Proving Temple's hypothesis for ¹Σg⁺, ³Σu⁺ and ¹Σu⁺ in Li₂H₂⁶⁺ (line with spacings R, 2R/3 and R, R = 1.25 bohr)

Two electrons move in the continuum around fixed nuclei: H(1), Li(1), Li(2) and H(2) lie on a line in that order, with spacings R, 2R/3 and R, where R = 1.25. In atomic units Ĥ = h₁ + h₂ + 1/r₁₂, with h = −∇²/2 − 1/r_H(1) − 3/r_Li(1) − 3/r_Li(2) − 1/r_H(2). Energies omit the nuclear repulsion, 9/0.8333 + 2·3/1.25 + 2·3/2.0833 + 1/3.3333 ≈ 18.780. The point group is D∞h, of whose rotations about the z axis only multiples of 45° are used to sort the states. In each of the sectors ¹Σg⁺ (totally symmetric), ³Σu⁺ (transforming like z) and ¹Σu⁺, the levels are E₀ ≤ E₁ ≤ …, with each multiplet counted once. How much repulsion must a bound on E₁ keep for Temple's inequality to bound E₀?

Bounds are rounded outwards (lower ones and ρ down, upper ones up). Gaps and widths come from the printed numbers, and the gaps are rounded up.

For a normalized ψ of K symmetrized correlated Gaussians, λ = ⟨Ĥ⟩ is an upper bound and r = (Ĥ − λ)ψ is the residual. If λ < ρ ≤ E₁, then (Ĥ − E₀)(Ĥ − ρ) ≥ 0, which gives Temple's E₀ ≥ λ − ‖r‖²/(ρ − λ). Even with half its kinetic energy, h is certified to stay above −15.4. So with T the electrons' kinetic energy and any s > 0, Ĥ + c ≥ (T + s)/2 for c = 30.8 + s/2. Dividing the product by Ĥ + c discounts the residual's short wavelengths, and gives the weighted bound E₀ ≥ λ − μ(ρ + c)/(ρ − λ) for a certified μ ≥ 2⟨r|(T + s)⁻¹|r⟩. Both norms are rounded up far enough to cover the rounding of λ.

The states of h below −1.47 are counted by the eigenvalues above 1 of its Birman–Schwinger kernel. Expanding that in 2024 Sturmians, with a bound on the rest, shows that eigenvalue number 31 is at most 0.979, so there are only 30: 6×σg + 4×σu + 4×πu + 2×πg + 2×δg + δu + φu. Gaussian orbitals |i⟩ approximate those, and 2×σu + 3×σg + 2×πu + πg + δg more, marked °, allow for correlation. Bounds on their residuals prove h ≥ Σ eᵢ|i⟩⟨i| − 1.47(1 − P), where P projects on all 43. These are the main ones used below, with their radius about the centre of charge, their mean inverse distance from each kind of centre (which shows where they sit) and their e:

orbital | √⟨r²⟩ | ⟨1/r_H(1)⟩ | ⟨1/r_Li(1)⟩ | e
1σg | 0.584 | 0.62 | 2.28 | −10.191
1σu | 0.765 | 0.68 | 2.17 | −7.574
2σg | 1.55 | 0.84 | 0.87 | −4.439
2σu | 1.8 | 0.91 | 0.86 | −3.848
3σg | 1.5 | 0.62 | 0.85 | −3.560
3σu | 2.2 | 0.61 | 0.54 | −2.253
4σu | 3.1 | 0.45 | 0.50 | −2.037
5σu° | 2.2 | 1.05 | 0.66 | −1.165
8σg° | 1.6 | 0.58 | 1.91 | −0.833
6σu° | 1.6 | 0.65 | 2.08 | −0.717

Without repulsion a configuration has its bare energy, the sum of its e. A state with an electron outside P is only known to lie above −10.191 − 1.47 = −11.661, a ceiling on every bound from these orbitals. Bazley's projection restores part of the repulsion: by Cauchy–Schwarz, 1/r₁₂ is at least the operator that is (Q r₁₂ Q)⁻¹ on a set Q of configurations and 0 elsewhere, so that replacement lowers every level. A bound is set either by an eigenvalue of the matrix inside Q or by something left outside. Q starts from the lowest two configurations. Each later step adds the lowest one outside if that holds the bound down, and otherwise the one that gains most at that step. The first few give a certificate: with their bare energies D on a diagonal and a rounded matrix M ≥ Q r₁₂ Q, completing squares in D + M⁻¹ − x leaves as many negative ones as there are eigenvalues below x. That is done with the exact M⁻¹ and shown rounded, without terms under 0.0005, and rounding M and x can leave it a little below the table's row for the same configurations. The conclusions use each table's last row, and not these short certificates. Each table also shows how far below λ the two bounds on E₀ fall with that ρ, rounded up.

¹Σg⁺ has 9·10/2 (σg⊗σg) + 6·7/2 (σu⊗σu) + 6·7/2 (πu⊗πu) + 3·4/2 (πg⊗πg) + 3·4/2 (δg⊗δg) + 1·2/2 (δu⊗δu) + 1·2/2 (φu⊗φu) = 101 configurations. With K = 256 (58 s), λ = −18.72405360, ‖r‖² = 0.341, s = 5, c = 33.3 and μ = 7.15×10⁻⁷.

added to Q | its bare energy | ρ set by | ρ | ρ − λ | Temple gap | weighted gap
nothing |  | (1σu)² | −15.148 | 3.57605360 | 0.0954 | 0.00000363
(1σg)² | −10.191 − 10.191 = −20.382 | (1σu)² | −15.148 | 3.57605360 | 0.0954 | 0.00000363
(1σu)² | −7.574 − 7.574 = −15.148 | 1σg 2σg | −14.630 | 4.09405360 | 0.0833 | 0.00000327
1σg 2σg | −10.191 − 4.439 = −14.630 | Q's matrix | −14.068 | 4.65605360 | 0.0733 | 0.00000296
1σu 2σu | −7.574 − 3.848 = −11.422 | Q's matrix | −14.014 | 4.71005360 | 0.0724 | 0.00000293
1σu 6σu° | −7.574 − 0.717 = −8.291 | Q's matrix | −13.995 | 4.72905360 | 0.0722 | 0.00000292
1σu 4σu | −7.574 − 2.037 = −9.611 | Q's matrix | −13.974 | 4.75005360 | 0.0718 | 0.00000291
all 101 |  | Q's matrix | −13.885 | 4.83905360 | 0.0705 | 0.00000287

Dropping the repulsion already gives ρ > λ. For the first three, with x = −14.069:

rows of M | rows of M⁻¹, to four decimals | diagonal of D + M⁻¹ − x
0.751  −0.197  −0.184 | 1.4384  0.2706  0.1464 | −4.8746
−0.197  0.965  0.152 | 0.2706  1.1037  −0.0773 | 0.0247
−0.184  0.152  1.527 | 0.1464  −0.0773  0.6802 | 0.1192

The quadratic form is about −4.875(v₁ − 0.056v₂ − 0.030v₃)² + 0.124(v₃ − 0.559v₂)² + 0.0010v₂². Outside Q nothing is below 1σg 3σg at −13.751, so E₁ ≥ −14.069, against the table's −14.068.

³Σu⁺ has 9·6 (σg⊗σu) + 6·3 (πu⊗πg) + 3·1 (δg⊗δu) = 75 configurations. With K = 256 (50 s), λ = −16.70898889, ‖r‖² = 0.364, s = 5, c = 33.3 and μ = 1.28×10⁻⁶.

added to Q | its bare energy | ρ set by | ρ | ρ − λ | Temple gap | weighted gap
nothing |  | 1σg 2σu | −14.039 | 2.66998889 | 0.137 | 0.00000924
1σg 1σu | −10.191 − 7.574 = −17.765 | 1σg 2σu | −14.039 | 2.66998889 | 0.137 | 0.00000924
1σg 2σu | −10.191 − 3.848 = −14.039 | Q's matrix | −13.457 | 3.25198889 | 0.112 | 0.00000782
1σg 4σu | −10.191 − 2.037 = −12.228 | Q's matrix | −13.440 | 3.26898889 | 0.112 | 0.00000778
1σg 6σu° | −10.191 − 0.717 = −10.908 | Q's matrix | −13.418 | 3.29098889 | 0.111 | 0.00000774
1σu 2σg | −7.574 − 4.439 = −12.013 | Q's matrix | −13.410 | 3.29898889 | 0.111 | 0.00000772
1σg 5σu° | −10.191 − 1.165 = −11.356 | Q's matrix | −13.408 | 3.30098889 | 0.111 | 0.00000772
all 75 |  | Q's matrix | −13.394 | 3.31498889 | 0.110 | 0.00000769

Dropping the repulsion already gives ρ > λ. For the first three, with x = −13.441:

rows of M | rows of M⁻¹, to four decimals | diagonal of D + M⁻¹ − x
1.069  −0.178  −0.065 | 0.9551  0.1052  0.0355 | −3.3689
−0.178  1.754  −0.409 | 0.1052  0.6007  0.0853 | 0.0027
−0.065  −0.409  2.961 | 0.0355  0.0853  0.3503 | 1.5633

The quadratic form is about −3.369(v₁ − 0.031v₂ − 0.011v₃)² + 1.564(v₃ + 0.055v₂)² + 0.0012v₂². Outside Q nothing is below 1σg 3σu at −12.444, so E₁ ≥ −13.441, against the table's −13.440.

¹Σu⁺ has 9·6 (σg⊗σu) + 6·3 (πu⊗πg) + 3·1 (δg⊗δu) = 75 configurations. With K = 256 (50 s), λ = −15.8791663, ‖r‖² = 0.328, s = 5, c = 33.3 and μ = 2.50×10⁻⁶.

added to Q | its bare energy | ρ set by | ρ | ρ − λ | Temple gap | weighted gap
nothing |  | 1σg 2σu | −14.039 | 1.8401663 | 0.179 | 0.0000262
1σg 1σu | −10.191 − 7.574 = −17.765 | 1σg 2σu | −14.039 | 1.8401663 | 0.179 | 0.0000262
1σg 2σu | −10.191 − 3.848 = −14.039 | Q's matrix | −13.427 | 2.4521663 | 0.134 | 0.0000203
1σg 4σu | −10.191 − 2.037 = −12.228 | Q's matrix | −13.406 | 2.4731663 | 0.133 | 0.0000202
1σg 6σu° | −10.191 − 0.717 = −10.908 | Q's matrix | −13.371 | 2.5081663 | 0.131 | 0.0000199
1σu 2σg | −7.574 − 4.439 = −12.013 | Q's matrix | −13.349 | 2.5301663 | 0.130 | 0.0000198
1σu 8σg° | −7.574 − 0.833 = −8.407 | Q's matrix | −13.344 | 2.5351663 | 0.130 | 0.0000197
all 75 |  | Q's matrix | −13.320 | 2.5591663 | 0.129 | 0.0000196

Dropping the repulsion already gives ρ > λ. For the first three, with x = −13.407:

rows of M | rows of M⁻¹, to four decimals | diagonal of D + M⁻¹ − x
0.675  −0.219  −0.082 | 1.5596  0.2135  0.0732 | −2.7984
−0.219  1.742  −0.415 | 0.2135  0.6231  0.0933 | −0.0089
−0.082  −0.415  2.958 | 0.0732  0.0933  0.3532 | 1.5322

The quadratic form is about −2.798(v₁ − 0.076v₂ − 0.026v₃)² + 1.534(v₃ + 0.064v₂)² + 0.0010v₂². Outside Q nothing is below 1σg 3σu at −12.444, so E₁ ≥ −13.407, against the table's −13.406.

Below, E₀ is enclosed by λ and the smallest gap. Separate Ritz calculations bound E₁ from above. The width of E₀'s enclosure is given relative to the ionization energy (the ion's ground energy, from a separate trial function, less this level's upper bound: −10.187 + 18.724 = 8.537 for ¹Σg⁺, −10.187 + 16.708 = 6.521 for ³Σu⁺, −10.187 + 15.879 = 5.692 for ¹Σu⁺).

sector | leading configurations of E₀ → E₁ (uncertified) | E₀ | width | E₁ | E₁ − E₀
¹Σg⁺ | (1σg)² (98%) → 1σg 2σg (76%) | [−18.72405647, −18.72405360] | 0.000034% | [−13.885, −13.809] | [4.839, 4.916]
³Σu⁺ | 1σg 1σu (over 99%) → 1σg 2σu (98%) | [−16.70899658, −16.70898889] | 0.00012% | [−13.394, −13.374] | [3.314, 3.335]
¹Σu⁺ | 1σg 1σu (97%) → 1σg 2σu (95%) | [−15.8791859, −15.8791663] | 0.00034% | [−13.32, −13.265] | [2.559, 2.615]

The second Ritz value of ψ's Gaussians, −13.793 in ¹Σg⁺ and −13.368 in ³Σu⁺, is above E₁ and would be a false ρ. The lowest triplet is ³Σu⁺, as the same methods give ³Πu ≥ −14.052, ³Σg⁺ ≥ −13.920, ³Πg ≥ −12.716 and at least −12.362 in every other sector.